Positive kernels for the spin-3/2 chain with Ising couplings 3/(4r² − 1), a transverse field and single-ion anisotropy

Each site n ∈ ℤ has a spin Sₙ of length 3/2 (ħ = 1), and

H = Σₙ Σᵣ J(r) SˣₙSˣₙ₊ᵣ + Σₙ [−3 Sᶻₙ + 0.5 (Sᶻₙ)²],

with J(r) = 3/(4r² − 1) for every r ≥ 1. Bound the ground-state energy per site, e, with no cut-off on the range.

Bounds are rounded outwards (lower ones down, upper ones up), and each term of a lower bound is rounded down. Gaps and percentages come from the printed numbers.

For a block of ℓ adjacent spins with total spin T, let Q(ℓ) = (Tˣ)² ≥ 0. Summed over positions, it holds each pair at distance r < ℓ with weight 2(ℓ − r), and each (Sˣₙ)² with weight ℓ. Since J = 1, 1/5, 3/35, 1/21, 1/33, 3/143, … is convex, the numbers a(ℓ) = [J(ℓ − 1) − 2J(ℓ) + J(ℓ + 1)]/2 are positive: a(4) = 4/385, a(5) = 4/1001, a(6) = 4/2145, a(7) ≈ 0.000987, …. Per site, the sum of a(ℓ)Q(ℓ) over ℓ ≥ 4 is ½G(0) (Sˣₙ)² + Σᵣ G(r) SˣₙSˣₙ₊ᵣ, where G equals J for r ≥ 3 and continues inwards along a straight line, G(2) = 13/105, G(1) = 17/105 and G(0) = 1/5. G is called a positive kernel because this operator is nonnegative. Odd blocks have half-integer spin and Q ≥ 1/4, so it is even at least (1/4)[a(5) + a(7) + …] ≥ 0.0014.

Taking that operator out of H leaves J − G = 88/105 at r = 1 and 8/105 at r = 2, the short-range terms, and the self-energy −(1/10) (Sˣₙ)². This is the sum of the translates of

K = (44/105) (Sˣ₁Sˣ₂ + Sˣ₂Sˣ₃) + (8/105) Sˣ₁Sˣ₃ − Sᶻ₁ − Sᶻ₂ − Sᶻ₃ + (1/6) [(Sᶻ₁)² + (Sᶻ₂)² + (Sᶻ₃)²] − (1/30) [(Sˣ₁)² + (Sˣ₂)² + (Sˣ₃)²],

and so at least K's lowest level per site. The sectors of K begin at −3.6525 for even parity of the number of steps down from all spins up and −3.460 for odd. So e ≥ −3.6525 + 0.0014 = −3.6511.

A matrix-product state of bond dimension 24, with blocks of over 49 spins bounded piecewise by Cauchy–Schwarz, gives e ≤ −3.534. It has ⟨Q(4)⟩ = 1.96, ⟨Q(5)⟩ = 2.42, ⟨Q(6)⟩ = 2.76, ⟨Q(7)⟩ = 3.18 and ⟨Q(12)⟩ = 5.08. Its Σ a(ℓ)[⟨Q(ℓ)⟩ − min Q(ℓ)] over 4 ≤ ℓ ≤ 49 is 0.0454, which is 39% of the gap from −3.534 down to −3.6511.

Below, couplings that fit in a cluster are bounded by minimizing over density matrices with equal left and right marginals. The longer ones are each set to their least value, −2.25 J(r), or absorbed in a kernel that equals J at those distances. It is the straight line, or an optimized one that may hold any squares of weighted sums of 25 adjacent spins and reweight the odd blocks. A gap is the distance to −3.534 as a fraction of that bound's depth below the infinite-temperature energy of 0.625.

spins | ΣJ beyond the cluster | bond by bond | gap | straight line | gap | optimized | gap | its time
3 | 0.30 | −4.209 | 16% | −3.604 | 1.7% | −3.588 | 1.3% | 0.1 s
4 | 0.21 | −4.052 | 12% | −3.576 | 1.0% | −3.570 | 0.87% | 2 s

Altogether −3.570 ≤ e ≤ −3.534. The lower bound comes from the table's optimized entry for four spins, by a separate certificate that is not printed. On four spins the optimized kernel leaves a gap of 0.036, 14 times smaller than the 0.518 from bounding far bonds one by one. The kernels there, and the uncertified means of SˣₙSˣₙ₊ᵣ, are:

r | J | straight-line G | optimized G | mean with the optimized G | in the trial state
0 | – | 0.117 | 0.088 | – | –
1 | 1.0 | 0.100 | 0.072 | −0.504 | −0.437
2 | 0.20 | 0.082 | 0.056 | 0.383 | 0.228
3 | 0.086 | 0.065 | 0.057 | −0.504 | −0.147